Local energies of the spin-3/2 XX chain with biquadratic exchange

Each site n ∈ ℤ has a spin Sₙ of length 3/2 (ħ = 1), and

H = Σₙ [SˣₙSˣₙ₊₁ + SʸₙSʸₙ₊₁ − 0.2 (Sₙ·Sₙ₊₁)²].

Bound the ground-state energy per site, e, by Barta's inequality with Jastrow functions.

Bounds are rounded outwards (lower ones down, upper ones and ⟨H⟩ up). Gaps come from the printed bounds.

Turning S₁, S₃, … by π about z leaves no positive off-diagonal element. The ground state is then nonnegative, so for any ψ > 0, e is an average of the local energy Hψ/ψ per site over configurations, and at least its minimum. For spins of length s and z component m, put ψ = φ Π √binomial(2s, s + m). A step from m to m ± 1 then contributes s ∓ m in place of a square root. Single and double arrows are m = ±½ and ±3/2.

For φ = 1 the local energy is −1.0125 on the repeated pattern ⇑, −3.4125 on ↑, −1.6125 on ⇑↑, −4.6125 on ⇑↓, −10.0125 on ⇑⇓, −7.0125 on ⇑⇑⇓ and −5.4125 on ⇑↑⇓, and a search of all patterns finds nothing lower than −10.0125.

For φ = Πₙ u^((Sᶻₙ)²), lowering Sᶻₙ and raising Sᶻₙ₊₁ multiplies φ by u^(−2Sᶻₙ + 2Sᶻₙ₊₁ + 2); lowering Sᶻₙ twice and raising Sᶻₙ₊₁ twice, by u^(−4Sᶻₙ + 4Sᶻₙ₊₁ + 8) (with the values before the move).

pattern | local energy | at u = 5/4
⇑ | −1.0125 | −1.0125
↑ | −1.2125 − 2.2u² | −4.6500
⇑↑ | −1.6125 | −1.6125
⇑↓ | −1.3125 − 3.3u⁻² | −3.4245
⇑⇓ | −1.4625 − 8.55u⁻⁴ | −4.9646
↑↓ | −3.4625 − 0.95u⁴ | −5.78184
↑↑↓ | −2.7125 − (11/15)u² − (19/30)u⁴ | −5.4046

Each piece of the local energy depends on at most two consecutive spins, so a configuration is a path through overlapping words, and the lowest is a cycle. The table shows a few, including the lowest from a search of them all, the pattern ↑↓, so e ≥ −5.7819.

For φ = Πₙ u^((Sᶻₙ)²) v^(2 SᶻₙSᶻₙ₊₁), lowering Sᶻₙ and raising Sᶻₙ₊₁ multiplies φ by u^(−2Sᶻₙ + 2Sᶻₙ₊₁ + 2) v^(−2Sᶻₙ₋₁ + 2Sᶻₙ − 2Sᶻₙ₊₁ + 2Sᶻₙ₊₂ − 2); lowering Sᶻₙ twice and raising Sᶻₙ₊₁ twice, by u^(−4Sᶻₙ + 4Sᶻₙ₊₁ + 8) v^(−4Sᶻₙ₋₁ + 4Sᶻₙ − 4Sᶻₙ₊₁ + 4Sᶻₙ₊₂ − 8).

pattern | local energy | at u = 25/23, v = 19/20
⇑ | −1.0125 | −1.0125
↑ | −1.2125 − 2.2u²v⁻² | −4.0925
⇑↑ | −0.5625 − 1.05v² | −1.5101
⇑↓ | −0.7125 − 3.3u⁻²v⁶ − 0.6v⁸ | −3.1638
⇑⇓ | −1.4625 − 6.75u⁻⁴v¹⁰ − 1.8u⁻⁴v¹⁶ | −4.9253
↑↓ | −1.2625 − 2.2v² − 0.75u⁴v⁻⁶ − 0.2u⁴ | −4.9514
⇑⇑⇓⇓ | −1.2375 − 0.9u⁻⁴v⁻⁸ − 3.375u⁻⁴v⁻² | −4.8884

With words of four spins, the search finds no cycle below the pattern ↑↓, so e ≥ −4.9514.

A matrix-product state of bond dimension 32 gives e ≤ −4.176. Each row below optimizes one factor for every product of z components of its type and of even degree. The factors printed above were simplified, so a row of the same type can do better. A gap is the distance to −4.176 as a fraction of that bound's depth below the infinite-temperature energy of −0.9375.

products | factors | e ≥ | gap | some lowest patterns | ⟨H⟩ in ψ | time
one site | 1 | −5.483 | 40% | ⇑⇓, ↑↓ | −3.513 | 0.01 s
pairs, distance ≤ 1 | 2 | −4.937 | 23% | ⇑⇓, ↑↓, ⇑⇑⇓⇓ | −3.864 | 0.01 s
pairs, distance ≤ 2 | 3 | −4.937 | 23% | ⇑⇓, ↑↓, ⇑⇑⇓⇓ | −3.903 | 0.02 s
pairs, distance ≤ 3 | 4 | −4.856 | 21% | ⇑⇓, ↑↓, ⇑⇑⇓⇓ | not computed | 0.3 s
degree ≤ 4, distance ≤ 2 | 12 | −4.440 | 8.2% | ⇑⇓, ↑↓, ⇑↓↓ | −4.023 | 1 s
degree ≤ 4, distance ≤ 3 | 23 | −4.330 | 4.8% | ⇑⇓, ↑↓, ⇑↑⇑⇓↓⇓ | not computed | 6 s

So local energies and that state give −4.330 ≤ e ≤ −4.176. The lower bound comes from the optimized factors of the row “degree ≤ 4, distance ≤ 3”, by a separate certificate that is not printed. For comparison, locally translation-invariant density matrices on four spins give e ≥ −4.361 (0.2 s), a gap of 0.185, which is 1.2 times wider than the 0.154 of local energies.